The saturation field of the spin-3/2 XX J₁–J₂ chain with single-ion anisotropy

Each site n ∈ ℤ has a spin Sₙ of length 3/2 (ħ = 1), and

H = H₀ − h Sᶻ_total, with H₀ = Σₙ [SˣₙSˣₙ₊₁ + SʸₙSʸₙ₊₁ + SˣₙSˣₙ₊₂ + SʸₙSʸₙ₊₂ + 0.25 (Sᶻₙ)²].

Bracket h_sat, the least h at which the polarized state is a ground state.

Upper bounds are rounded up, after adding a tiny safety margin.

The polarized state has ⟨H₀⟩ = 0.5625 per site. A magnon (one spin lowered by a step) of momentum k costs h + T(k), with T(k) = −0.5 + 3 cos k + 3 cos 2k.

With u = cos k, h + T = h + 6u² + 3u − 3.5. This is h + 5.5 at k = 0 and h − 0.5 at k = π. Over all k, the largest root in h occurs at cos k = −1/4. Below it a magnon lowers the energy, so h_sat ≥ h₁ = 3.875, where h + T = 6(u + 0.25)².

For each spin let ν = s − Sᶻ and β = S⁺/√(2s). Then, summing the quadratic form over sites, H = const + β†(h + T)β + V, with

V = Σₙ (h + 0.25) νₙ(νₙ − 1)/3.

At h = 3.875, with |A|² = A†A, β†(h + T)β = Σₙ [(1/8) |2S⁺ₙ + S⁺ₙ₊₁ + 2S⁺ₙ₊₂|²]. Every part is nonnegative at h₁, so h_sat = h₁ exactly.

For comparison, H is the sum of the translates of

K = (1/2) (Sˣ₁Sˣ₂ + Sʸ₁Sʸ₂ + Sˣ₂Sˣ₃ + Sʸ₂Sʸ₃) + Sˣ₁Sˣ₃ + Sʸ₁Sʸ₃ + (1/12) [(Sᶻ₁)² + (Sᶻ₂)² + (Sᶻ₃)²] − h[(1/3) (Sᶻ₁ + Sᶻ₂ + Sᶻ₃)],

whose polarized state lies below all its states with 1, 2, 3 and 4 magnons beyond h ≈ 5.00000, 4.065, 3.134 and 2.519 respectively (no larger number needs more than the highest of these), so h_sat ≤ 5.00001. Adding to K the best terms that cancel between translates gives 3.87501.

With coupling g on (Sᶻₙ)², the cluster S₁…S₄ confirms each h₁ as h_sat to 0.00001:

g | h₁ | reached at
−0.25 | 2.875 | cos k = −1/4
0.125 | 3.625 | cos k = −1/4
0.375 | 4.125 | cos k = −1/4
0.5 | 4.375 | cos k = −1/4
0.75 | 4.875 | cos k = −1/4
1 | 5.375 | cos k = −1/4